Glauber dynamics of the Ising antiferromagnet in a field on the centred square lattice

Every site of the centred square lattice (each corner site has 4 axial bonds and 4 diagonal bonds; each centre site has 4 diagonal bonds) has a spin + or −. A configuration's weight has a factor 3/4 per axial bond with equal spins, 9/10 per diagonal bond with equal spins and 2 per +. At rate 1 each site is redrawn given the rest. Bound the generator's least nonzero decay rate Δ, for all large periodic systems whose sides are multiples of 6 cells.

All bounds and ranges are rounded outwards (lower limits down, upper ones up). The percentage width comes from the printed bounds.

Dobrushin's bound. A one-site difference between two coupled copies heals at rate 1. It spreads to a neighbour no faster than its influence, the total variation by which it changes that neighbour's law. So Δ ≥ 1 − Σ influence. Throughout, outside neighbours are treated as independent, even if shared or adjacent, which only adds cases. A site's law, as one neighbour (the partner) changes, with one row for each value of its odds:
other neighbours | odds +:− without the partner | P(+) if the partner is +, − | influence (decimals rounded up)
corner site, axial bond (largest only):
axial +++, diagonal ++−− | 27:32 | 81/209, 9/17 | 504/3553
axial +++, diagonal +−−− | 25:24 | 25/57, 25/43 | 350/2451
axial +++, diagonal −−−− | 625:486 | 625/1273, 1250/1979 | 0.1407
axial ++−, diagonal ++++ | 19683:20000 | 59049/139049, 6561/11561 | 0.1429
axial ++−, diagonal +++− | 243:200 | 729/1529, 81/131 | 0.1416
corner site, diagonal bond (largest only):
axial ++++, diagonal +−− | 45:64 | 81/209, 25/57 | 32/627
axial ++++, diagonal −−− | 125:144 | 25/57, 625/1273 | 200/3819
axial +++−, diagonal +++ | 6561:8000 | 59049/139049, 729/1529 | 0.0522
axial +++−, diagonal ++− | 81:80 | 729/1529, 9/17 | 0.0527
axial +++−, diagonal +−− | 5:4 | 9/17, 25/43 | 38/731
centre site, diagonal bond:
diagonal +++ | 729:500 | 6561/11561, 81/131 | 0.0509
diagonal ++− | 9:5 | 81/131, 2/3 | 19/393
diagonal +−− | 20:9 | 2/3, 200/281 | 38/843
diagonal −−− | 2000:729 | 200/281, 20000/26561 | 0.0413
With the largest influences rounded up, weighting corner and centre sites 3:1 multiplies each term by the neighbour's weight over the site's, and 1 − max(4·0.1429 + (4/3)·0.0509, 12·0.0527) gives Δ ≥ 0.360.

Pairs. Minus the generator is a sum H of projectors hₓ = 1 − (conditional average over site x), which commute unless adjacent, so H² ≥ H + Σ{h,h′} over bonds. Also {h,h′} ≥ −c(th + h′/t) for any t > 0, with c the two sites' maximal correlation given the rest. The largest distinct values:
bond | their odds without each other | joint weights | c²
axial | 27:32, 19683:20000 | [[531441,720000], [839808,640000]] | 0.0203
axial | 25:24, 25:24 | [[625,800], [800,576]] | 280000²/(1425·1376·1425·1376) = 0.0204
axial | 25:24, 19683:20000 | [[1476225,2000000], [1889568,1440000]] | 0.0204
axial | 19683:20000, 19683:20000 | [[387420489,524880000], [524880000,400000000]] | 0.0204
diagonal | 125:144, 729:500 | [[164025,125000], [209952,129600]] | 0.002661
diagonal | 6561:8000, 729:500 | [[4782969,3645000], [6480000,4000000]] | 0.002648
diagonal | 81:80, 729:500 | [[59049,45000], [64800,40000]] | 0.002674
diagonal | 5:4, 729:500 | [[6561,5000], [5832,3600]] | 0.002641
So c ≤ 0.1429 on axial bonds and 0.0518 on diagonal bonds. Then weighting corner and centre sites 3:1 multiplies each term by the neighbour's weight over the site's, and 1 − max(4·0.1429 + (4/3)·0.0518, 12·0.0518) gives Δ ≥ 0.359.

Clusters. A semidefinite program shares the products in H² among the bonds and the connected sets of k sites, so that each set's Σb{h,h′} + Σah is ≥ 0 for every boundary. Then Δ ≥ 1 − Σa, summed over the sets that contain a site.
k | shapes | boundary cases | Δ ≥ (each a constant) | Δ ≥ (each a depends on the neighbours) | unknowns in the latter | seconds
2 | 2 | 290 | 0.361 | 0.408 | 88 | 0.3
3 | 5 | 5908 | 0.434 | 0.473 | 471 | 26
Without the positive products of non-neighbours, k = 3 gives 0.472.

Upper bound. Δ ≤ ⟨H²⟩/⟨H⟩ for any test function. Take Σεₓuₓ, with u = 1, −1 on +, − and ε having phases in multiples of π/3 whose differences have mean cosine −1 on axial bonds and 0 on diagonal bonds (averaging over the pattern's symmetric images gives every such bond that mean), of size 4:1 on corner and centre sites. With dₓ = hₓuₓ, the ratio is 1 + 2Σ_bonds Re(ε*ε′)⟨dd′⟩/Σ_sites |ε|²⟨d²⟩. Each average lies between its extremes over all boundary conditions of a surrounding patch:
patch | ⟨d²⟩ corner | ⟨d²⟩ centre | ⟨dd′⟩ axial | ⟨dd′⟩ diagonal | Δ ≤
14 sites (0.1 s) | 0.823 to 0.937 | 0.886 to 0.925 | 0.103 to 0.128 | 0.0389 to 0.0456 | 0.586
20 sites (2 s) | 0.843 to 0.929 | 0.894 to 0.912 | 0.106 to 0.125 | 0.04 to 0.0445 | 0.570
Per cell, the last is 1 + (−64·0.106)/(16·0.929 + 0.912). So 0.473 ≤ Δ ≤ 0.570, a width of 17% of the upper bound.